Casimir inequalities for the spin-(1, 1, 2) Heisenberg strip of corner-sharing triangles with pendant spins

Each cell n ∈ ℤ has spins aₙ, bₙ and cₙ of lengths 1, 1 and 2 (ħ = 1), and

H = Σₙ [4 (aₙ·bₙ + bₙ·aₙ₊₁ + bₙ·cₙ) + 3 aₙ·aₙ₊₁].

Bound the ground-state energy per cell, e, in exact rationals by adding angular momenta.

Bounds and percentage ranges are rounded outwards (lower ends down, upper ends up), but a fraction's decimal after ≈ is rounded to the nearest. The gap and percentages come from the printed bounds.

Averaged over n, let x = ⟨aₙ·bₙ + bₙ·aₙ₊₁⟩/2, y = ⟨aₙ·aₙ₊₁⟩ and z = ⟨bₙ·cₙ⟩, so that e = 8x + 3y + 4z. A block here is two groups of spins, with one coupling inside each and one between them. The pairs in a group of total length A add up to [A(A + 1) − Σs(s + 1)]/2, and groups of lengths A ≥ B have a scalar product in [−B(A + 1), AB]. A block's lowest level, averaged over its images under the lattice's symmetries, is a linear inequality on the means, and a linear program combines these.

Single bonds give x ≥ −2, y ≥ −2 and z ≥ −3, so e ≥ −16 − 6 − 12 = −34.

Blocks of three spins:
- (a₁ + b₁ + a₂)² ≥ 0 puts its three pairs' sum at or above (0 − 3×2)/2, so 2x + y ≥ −3 (the last optimum had −6).
- With a₁ + a₂ of length 0, 1 or 2, 2 b₁·(a₁ + a₂) + a₁·a₂ is at least 0 − 2 = −2, −4 − 1 = −5 or −6 + 1 = −5, so 4x + y ≥ −5 (was −10).
Then e = 2(2x + y) + (4x + y) + 4z ≥ −6 − 5 − 12 = −23. An optimal point is x = −1, y = −1, z = −3. Such blocks of four, five or six gain nothing in x, y and z alone.

Bring in the uncoupled p = ⟨aₙ·cₙ + cₙ·aₙ₊₁⟩/2, which must cancel in the end:
- With a₁ + c₁ + a₂ of length 0, 1, 2, 3 or 4, 3 b₁·(a₁ + c₁ + a₂) + a₁·c₁ + a₁·a₂ + c₁·a₂ is at least −5, −10, −11, −11 or −10, so 6x + y + 3z + 2p ≥ −11.
- With a₁ + a₂ of length 0, 1 or 2, −c₁·(a₁ + a₂) + a₁·a₂ is at least 0 − 2 = −2, −2 − 1 = −3 or −4 + 1 = −3, so y − 2p ≥ −3.
- With a₁ + a₂ of length 0, 1 or 2, −c₁·(a₁ + a₂) + 2 a₁·a₂ is at least 0 − 4 = −4, −2 − 2 = −4 or −4 + 2 = −2, so y − p ≥ −2.
Then e = (4/3)(6x + y + 3z + 2p) + (y − 2p) + (2/3)(y − p) ≥ −44/3 − 3 − 4/3 = −19. An optimal point is x = −1, y = −1, z = −2, p = 1.

All two-group blocks of up to six among seven consecutive spins (ordered a₁, b₁, c₁, a₂, …), with 13 unknowns, stay at −19. The uncoupled p was picked with hindsight, by trying subsets of the means in this program's certificate.

From above, take products of blocks in which two groups at full length are coupled to their least total spin. The projection theorem gives the moments, and a bond between blocks has their product. Periods of 1, 2 and 3 cells were searched.
- Single spins, repeated every cell: point a₁, c₁ up and b₁ down. Then x = −1, y = 1 and z = −2, so e ≤ −13.
- Pairs, repeated every three cells: couple c₁ with b₁ to total spin 1, pointing up, so that ⟨b₁·c₁⟩ = −3, ⟨cᶻ₁⟩ = 3/2 and ⟨bᶻ₁⟩ = −1/2; likewise c₂ with b₂, pointing up; likewise c₃ with b₃, pointing up; couple a₂ with a₃ to a singlet, so that ⟨a₂·a₃⟩ = −2; point a₁ up. Then x = (−2×1/2 + 4×0)/6 = −1/6, y = (2×0 − 2)/3 = −2/3 and z = −3, so e ≤ −46/3 ≈ −15.3333.
- Up to five spins, repeated every two cells: couple a₂ + c₂ (spin 3) with a₁ + b₂ (spin 2) to total spin 1, pointing up, so that, for example, ⟨a₁·a₂⟩ = −4/3, ⟨a₁·c₂⟩ = −8/3, ⟨aᶻ₂⟩ = 2/3, ⟨cᶻ₂⟩ = 4/3 and ⟨aᶻ₁⟩ = −1/2; couple c₁ with b₁ to total spin 1, pointing up, so that ⟨b₁·c₁⟩ = −3, ⟨cᶻ₁⟩ = 3/2 and ⟨bᶻ₁⟩ = −1/2. Then x = (2×1/4 − 4/3 − 1/3)/4 = −7/24, y = (−4/3 − 1/3)/2 = −5/6 and z = (−3 − 8/3)/2 = −17/6, so e ≤ −97/6 ≈ −16.1667.

Numerically, locally translation-invariant density matrices on 7 spins certify e ≥ −18.375 (3 s for the best cluster tried), and a matrix-product state of bond dimension 32 certifies e ≤ −18.039 (2 s). The gap between the rational bounds −19 and −97/6 is 2.83, about 16% of |e| ≈ 18.039. By the numerical bounds, the rational lower bound's own error is 22 to 34% of that gap.

The matrix-product state has x = −0.6857, y = −0.5492, z = −2.7267 and p = 1.0877 (uncertified). Its excess over −19, which includes its own error, is the sum of each inequality's slack times its multiplier:

inequality | slack | multiplier | product
6x + y + 3z + 2p ≥ −11 | 0.3319 | 4/3 | 0.4425
y − 2p ≥ −3 | 0.2754 | 1 | 0.2754
y − p ≥ −2 | 0.3631 | 2/3 | 0.2421

These products, from the rounded means, add up to 0.9600.

With coupling J on the x and z bonds, e = 2Jx + 3y + Jz. Keep to coupled pairs. Other blocks then matter too:
- a₂·(a₁ + a₃) ≥ −1×(2 + 1), so y ≥ −3/2.
- With a₁ + a₂ of length 0, 1 or 2, b₁·(a₁ + a₂) + 2 a₁·a₂ is at least 0 − 4 = −4, −2 − 2 = −4 or −3 + 2 = −1, so x + y ≥ −2.
- b₁·(a₁ + c₁) ≥ −1×(3 + 1), so x + z ≥ −4.

J | optimal x, y, z | e ≥
0 to 3/2 | −1/2, −3/2, −3 | −9/2 − 4J
3/2 to 12 | −1, −1, −3 | −3 − 5J